8 + 2 unequal charges on the sphere S² with the Coulomb repulsion 1/r

10 classical particles lie on the unit sphere in ℝ³: 8 of kind A with charge q = 1 and 2 of kind B with charge q = 10. A pair at chord distance r has the energy qq′ times 1/r. Enclose the lowest total energy E₀.

Bounds are rounded outwards (lower ones down, upper ones up). Gaps come from the printed bounds.

With t = x·y = 1 − r²/2, two unit charges have f(t) = 1/(2 − 2t)^(1/2). The zonal polynomials of S² are P₁ = t, P₂ = (3t² − 1)/2, P₃ = (5t³ − 3t)/2, P₄ = (35t⁴ − 30t² + 3)/8, … By the addition theorem, Σ_ij z_i z_j P_k(t_ij) ≥ 0 for any weights z.

First take z = q. Then any h = Σ c_k P_k ≤ f with c₁, c₂, … ≥ 0 gives E₀ ≥ [784c₀ − 208h(1)]/2, as Σq = 28 and Σq² = 208. That is the Delsarte–Yudin problem for M = 49/13 ≈ 3.769 equal particles. If their low multipoles vanished, a particle's partners would have Σ t^j = M⟨t^j⟩ − 1, with the uniform average ⟨t^j⟩, that is −1, 0.2564, … The best h of degree m touches f at the nodes t of their Gauss or Radau rule, with weights w, and proves 104 Σ w f. The table uses the unrounded t and w.
m | t (w) | f(t) | lower bound
1 | −13/36 (2.77) | 0.6061 | 174.5

A single h touches f at the same t for all pairs, whatever their charges. Instead give pairs of the kinds a and b their own h_ab = c_ab + Σ G_k[a, b] P_k ≤ f. If the matrices G_k are positive semidefinite, each multipole term T_k = ½ Σ_ij q_i q_j G_k[a_i, a_j] P_k(t_ij) is nonnegative, and E is a constant plus Σ_pairs qq′(f − h_ab) + Σ T_k. A certificate of degree 4, checked in interval arithmetic, is
h_AA = 0.85029 + 0.5968 P₁ + 0.3826 P₂ + 0.2132 P₃ + 0.0771 P₄
h_AB = 0.74996 + 0.3302 P₁ + 0.0768 P₂ − 0.0152 P₃ − 0.0119 P₄
h_BB = 0.66639 + 0.1827 P₁ + 0.0155 P₂ + 0.0011 P₃ + 0.0019 P₄
The G_k pass an exact positivity test, with determinants 3.3×10⁻⁶, 3.2×10⁻⁵, 3.5×10⁻⁶, 4.9×10⁻⁶. The constant is qq′c_ab for each pair, less ½q² Σ_k G_k[a, a] for each particle:
E₀ ≥ 28 × 0.85029 + 160 × 0.74996 + 100 × 0.66639 − 4 × 1.2697 − 100 × 0.2012 = 185.24192.

Semidefinite programs give the best certificates. The middle columns are the dual optimum's nearest shell with at least 0.05 partners, as t (partners), and are uncertified.
degree | A around A | A around B | B around B | lower bound | seconds
1 | 0.175 (7) | −0.194 (8) | −0.729 (1) | 179.10 | 0.08
2 | 0.499 (4.99) | −0.127 (8) | −0.827 (1) | 182.86 | 0.1
4 | 0.645 (2.58) | −0.003 (7.99) | −0.905 (0.06) | 185.281 | 0.2
5 | 0.689 (2.17) | 0 (8) | −1 (1) | 185.5075 | 0.2
9 | 0.707 (2) | 0 (8) | −1 (1) | 185.5760 | 0.4

The best of 800 numerical descents (point group D8h) has its nearest pairs in these ranges (up to four in a row).
pairs | t (partners) | energy of all such pairs
A around A | 0.71 (2), 0 (2), −0.71 (2), −1 (1) | 22.43893
A around B | 0 (8) | 113.13708
B around B | −1 (1) | 50.00000
So 185.5760 ≤ E₀ ≤ 185.5761. Relative to the correlation energy (the 102.4 saved over random positions), the gap is 11% with a single h of degree 1, and with matrices 6.3% at degree 1, 2.7% at 2, 0.29% at 4, 0.067% at 5 and under 0.0001% at 9.